Young-diagram inequalities for an SU(3) strip with three sites, two pentagons and one hexagon per cell

For each n ∈ ℤ, the sites aₙ, bₙ and cₙ have three states (colours), P swaps two sites, and

H = Σₙ [P(aₙ, bₙ) + P(aₙ, cₙ) + P(aₙ, bₙ₊₁) + P(bₙ, cₙ₊₁) + P(cₙ, aₙ₊₂)].

Bound the ground-state energy per cell, e, in exact rationals.

Bounds are rounded outwards (lower ones down, upper ones up), but values after ≈ are rounded to the nearest. The gap and percentages come from the printed bounds.

Averaged over n, let x = ⟨P(aₙ, bₙ)⟩, y = ⟨P(aₙ, cₙ)⟩, z = ⟨P(aₙ, bₙ₊₁)⟩, u = ⟨P(bₙ, cₙ₊₁)⟩ and v = ⟨P(cₙ, aₙ₊₂)⟩, so that e = x + y + z + u + v. A block here is two groups of sites, with one coupling inside each and one between them. The sum P(A) of all swaps in a group equals Σ(column − row) over the boxes of its Young diagram, which has at most three rows and is written by row lengths. The swaps across are P(A; B) = P(A ∪ B) − P(A) − P(B), and α⊗β → γ gives the diagrams of A, B and A ∪ B. A block's lowest level is a linear inequality on the means, and a linear program combines these.

Single bonds give x ≥ −1, y ≥ −1, z ≥ −1, u ≥ −1 and v ≥ −1, so e ≥ −1 − 1 − 1 − 1 − 1 = −5. Such blocks of three gain nothing in x, y, z, u and v alone.

Blocks of four sites:
- P(b₁, c₁, b₂; a₁) is least for [21]⊗[1] → [211], at −2 − 0 = −2, so x + y + z ≥ −2 (the last optimum had −3).
- P(a₁, a₂, c₃; b₂) is least for [21]⊗[1] → [211], at −2 − 0 = −2, so x + z + u ≥ −2 (was −3).
- P(c₁, b₃, b₄; a₃) is least for [21]⊗[1] → [211], at −2 − 0 = −2, so x + z + v ≥ −2 (was −3).
- P(b₁, a₂, a₄; c₂) is least for [21]⊗[1] → [211], at −2 − 0 = −2, so y + u + v ≥ −2 (was −3).
Then e = (1/3)(x + y + z) + (1/3)(x + z + u) + (1/3)(x + z + v) + (2/3)(y + u + v) ≥ −2/3 − 2/3 − 2/3 − 4/3 = −10/3 ≈ −3.3333. An optimal point is x = −2/3, y = −2/3, z = −2/3, u = −2/3, v = −2/3.

Blocks of five sites:
- P(c₁, b₃, c₃, b₄; a₃) is least for [22]⊗[1] → [221], at −2 − 0 = −2, tied with [31]⊗[1] → [311], so x + y + z + v ≥ −2 (was −8/3).
Then e = (1/2)(x + y + z + v) + (1/2)(x + z + u) + (1/2)(y + u + v) ≥ −1 − 1 − 1 = −3. An optimal point is x = 0, y = −1, z = −1, u = −1, v = 0. Such blocks of six gain nothing in x, y, z, u and v alone.

All two-group blocks of up to six among nine consecutive sites (ordered a₁, b₁, c₁, a₂, …), with 24 unknowns, stay at −3.

From above, take products of antisymmetrized blocks. A swap is −1 inside one, and between blocks its mean is the chance of equal colours. Periods of 1, 2, 3 and 4 cells were searched.
- Single sites, repeated every cell: give colour 1 to a₁, colour 2 to b₁ and colour 3 to c₁. Then x = 0, y = 0, z = 0, u = 0 and v = 0, so e ≤ 0.
- Pairs, repeated every cell: antisymmetrize b₁c₂ in colours {1, 2}; give colour 3 to a₁. Then x = 0, y = 0, z = 0, u = −1 and v = 0, so e ≤ −1.
- Up to three sites: nothing lower was found.

Numerically, weighted clusters of 9 sites certify e ≥ −2.896 (0.4 s for the best cluster tried), and a matrix-product state of bond dimension 32 certifies e ≤ −1.990 (3 s). The gap between the rational bounds −3 and −1 is 2.00, about 55% of the best upper bound's depth below the infinite-temperature energy of 5/3.

The matrix-product state has x = −0.361, y = −0.407, z = −0.226, u = −0.845 and v = −0.152 (uncertified).

With coupling J on the v bonds, e = x + y + z + u + Jv. The inequalities above give:

J | optimal x, y, z, u, v | e ≥
0 to 1 | 0, −1, −1, −1, 0 | −3
1 to 4 | 0, 0, −1, −1, −1 | −2 − J